The magnetization curve of a spin-½ Heisenberg strip with four sites and one square per cell

Each cell n ∈ ℤ has spins aₙ, bₙ, cₙ and dₙ of length ½ (ħ = 1), and

H = H₀ − h Sᶻ_total, with H₀ = Σₙ [aₙ·bₙ + cₙ·dₙ + aₙ·cₙ + bₙ·dₙ + cₙ·aₙ₊₁].

Bound M, the ground state's Sᶻ per cell, for h ≥ 0.

Bounds on energies, M and h are rounded outwards (lower ones down, upper ones up). Widths come from the printed bounds.

Let e(h) be the ground-state energy per cell. At h = 0.5, the translates of

K = a₂·b₂ + 0.1 c₁·d₁ + 0.9 c₂·d₂ + a₂·c₂ + b₂·d₂ + 0.6 c₁·a₂ + 0.4 c₂·a₃ − 0.5 aᶻ₂ − 0.5 bᶻ₂ − 0.1 cᶻ₁ − 0.4 cᶻ₂ − 0.5 dᶻ₂

add up to H. The lowest sectors of K begin at −1.933 for total Sᶻ = −3/2 (21 states), −2.185 for −½ (35), −2.179 for ½ (35) and −2.081 for 3/2 (21). So e(0.5) ≥ −2.185.

Below, L ≤ e comes in the same way from clusters of up to ten spins, with the best added operator that cancels between translates. These are separate certificates, which are not printed, and L(0.5) = −2.11 improves on the bound from K. A matrix-product state with ⟨H₀⟩ ≤ ε and magnetization m (both rounded safely) gives e ≤ U = ε − hm, rounded up. Reversing all spins shows that M ≥ 0 for h > 0. A ground state at h is a trial state at h′, so (h′ − h)M ≤ U(h) − L(h′), and the best h′ on each side gives the last column. A cluster certificate proves M = 2 for h > 2.708.

h | ε | m | U | L | proved M
0 | −2.0914 | 0 | −2.0914 | −2.105 | within ±0.038
0.25 | −2.0914 | 0 | −2.0914 | −2.106 | 0 to 0.075
0.5 | −2.0914 | 0 | −2.0914 | −2.11 | 0 to 0.26
0.75 | −1.9474 | 0.2394 | −2.1269 | −2.155 | 0.06 to 0.45
1 | −1.7761 | 0.4339 | −2.21 | −2.238 | 0.22 to 0.66
1.25 | −1.4944 | 0.6834 | −2.3486 | −2.374 | 0.44 to 0.91
1.5 | −1.0571 | 1 | −2.5571 | −2.575 | 0.73 to 1.11
1.75 | −1.054 | 1.0017 | −2.8069 | −2.833 | 0.92 to 1.30
2 | −0.5891 | 1.2537 | −3.0965 | −3.131 | 1.05 to 1.43
2.25 | −0.2479 | 1.4142 | −3.4298 | −3.454 | 1.19 to 1.62
2.5 | 0.1985 | 1.6017 | −3.8057 | −3.834 | 1.40 to 1.78
2.75 | 1.25 | 2 | −4.25 | −4.25 | 2

The trial energy −2.0914 exceeds L(0.5) by at most 0.0186, so M ≤ 0.0186/(0.5 − h) below 0.5. For 0 < h ≤ 0.375, this keeps M within 0 to 0.15. The trial state at h = 0 has, averaged over n, ⟨aₙ·bₙ⟩ = −0.470, ⟨cₙ·dₙ⟩ = −0.470, ⟨aₙ·cₙ⟩ = −0.447, ⟨bₙ·dₙ⟩ = −0.501 and ⟨cₙ·aₙ₊₁⟩ = −0.203.

At h = 0.25, the rows 0 and 0.5 give (−2.105 + 2.0914)/0.25 ≤ M ≤ (−2.0914 + 2.11)/0.25. That interval depends on the cluster (a run of sites in the order a₁, b₁, c₁, d₁, a₂, …) as follows.

best of up to three clusters of each length, by the sum of both L | L(0) | L(0.5) | M(0.25) | width, as a part of saturation | time
a₁…a₂ | −2.202 | −2.296 | 0 to 0.82 | 41% | 0.06 s
a₁…b₂ | −2.202 | −2.241 | 0 to 0.60 | 30% | 0.09 s
a₁…c₂ | −2.15 | −2.162 | 0 to 0.29 | 15% | 0.2 s
a₁…d₂ | −2.147 | −2.148 | 0 to 0.23 | 12% | 0.4 s
a₁…a₃ | −2.111 | −2.115 | 0 to 0.095 | 4.8% | 2 s
first table (up to 10 spins) | −2.105 | −2.11 | 0 to 0.075 | 3.8% | 9 s

The rounded table can't prove an exactly flat plateau, but it limits how wide one can be. A state of magnetization M has ⟨H₀⟩ ≥ L + hM for every row of the first table. To be a ground state it must lie at or below every trial energy, which is possible only between the fields listed here for chosen values of M.

M | ⟨H₀⟩ ≥ | lowest h | highest h
0 | −2.105 | 0 | (−1.9474 + 2.105)/0.2394 ≤ 0.66
1 | −1.075 | (−1.075 + 1.4944)/(1 − 0.6834) ≥ 1.32 | (−0.5891 + 1.075)/(1.2537 − 1) ≤ 1.92